A particle on a triangle with one lead

A particle hops with amplitude −1 along the bonds 1–2, 1–3, 2–3, and along semi-infinite chains: one at site 2. The graph's sites have energies ε, and the chains' sites 0. Is the bottom of the spectrum, E₀, a bound state below the band edge −2?
  (a) ε = (0, 0, 1)
  (b) ε = (−1, 0, 1)
  (c) ε = (0, 2, 1)
  (d) ε = (0, 3, 0)

Bounds are rounded outwards (lower ones down, upper ones up). Percentages come from the rounded numbers as printed.

(a) No hopping is positive, so for any positive ψ, H minus the ratios Hψ/ψ is a sum of squares. The least ratio is therefore a lower bound, even if ψ is not normalizable. Let ψ change by a factor x with each step out along a chain, where the ratio is then −x − 1/x. With x = 3/4 and ψ = (16, 21, 12), Hψ on the graph is
  −21 − 12 = −33, −16 − 12 − 63/4 = −175/4, 12 − 16 − 21 = −25
The least ratio is −25/12 there and −25/12 outside, so E₀ ≥ −25/12 ≥ −2.0834.

For an upper bound, take x = 3/4 and ψ = (4, 5, 3). A chain at site i has the amplitudes ψᵢx, ψᵢx², …, which add ψᵢ²x²/(1 − x²) to the squared norm and −2ψᵢ²x/(1 − x²) to the energy. Over the chains Σψᵢ² = 25, so ⟨H⟩ = [−2(20 + 12 + 15) + 9 − 25·(24/7)]/[50 + 25·(9/7)] = −239/115 ≤ −2.0782. As that is below −2, the particle binds.

Hence −2.0834 ≤ E₀ ≤ −2.0782, a gap of 6.6% of the trial state's binding energy (2.0782 − 2 = 0.0782). Numerically (uncertified) E₀ ≈ −2.07960, so the lower bound has 73% of the slack.

(b) With x = 6/11 and ψ = (24, 20, 13), Hψ is
  −24 − 20 − 13 = −57, −24 − 13 − 120/11 = −527/11, 13 − 24 − 20 = −31
The least ratio is −527/220 there and −157/66 outside, so E₀ ≥ −527/220 ≥ −2.3955.

For an upper bound, take x = 1/2 and ψ = (7, 6, 4). Over the chains Σψᵢ² = 36, so ⟨H⟩ = [−2(42 + 28 + 24) − 49 + 16 − 36·(4/3)]/[101 + 36·(1/3)] = −269/113 ≤ −2.3805. As that is below −2, the particle binds.

Hence −2.3955 ≤ E₀ ≤ −2.3805, a gap of 3.9% of the trial state's binding energy (2.3805 − 2 = 0.3805). Numerically E₀ ≈ −2.3830, so the lower bound has 83% of the slack.

(c) With x = 1 and ψ = (3, 2, 2), Hψ is
  −2 − 2 = −4, 4 − 3 − 2 − 2 = −3, 2 − 3 − 2 = −3
The least ratio is −3/2 there and −2 outside, so E₀ ≥ −2. So nothing binds below the band. Long waves on a chain approach −2, so E₀ = −2.

(d) With x = 1 and ψ = (3, 2, 3), Hψ is
  −2 − 3 = −5, 6 − 3 − 3 − 2 = −2, −3 − 2 = −5
The least ratio is −5/3 there and −2 outside, so E₀ ≥ −2. So nothing binds below the band. Long waves on a chain approach −2, so E₀ = −2.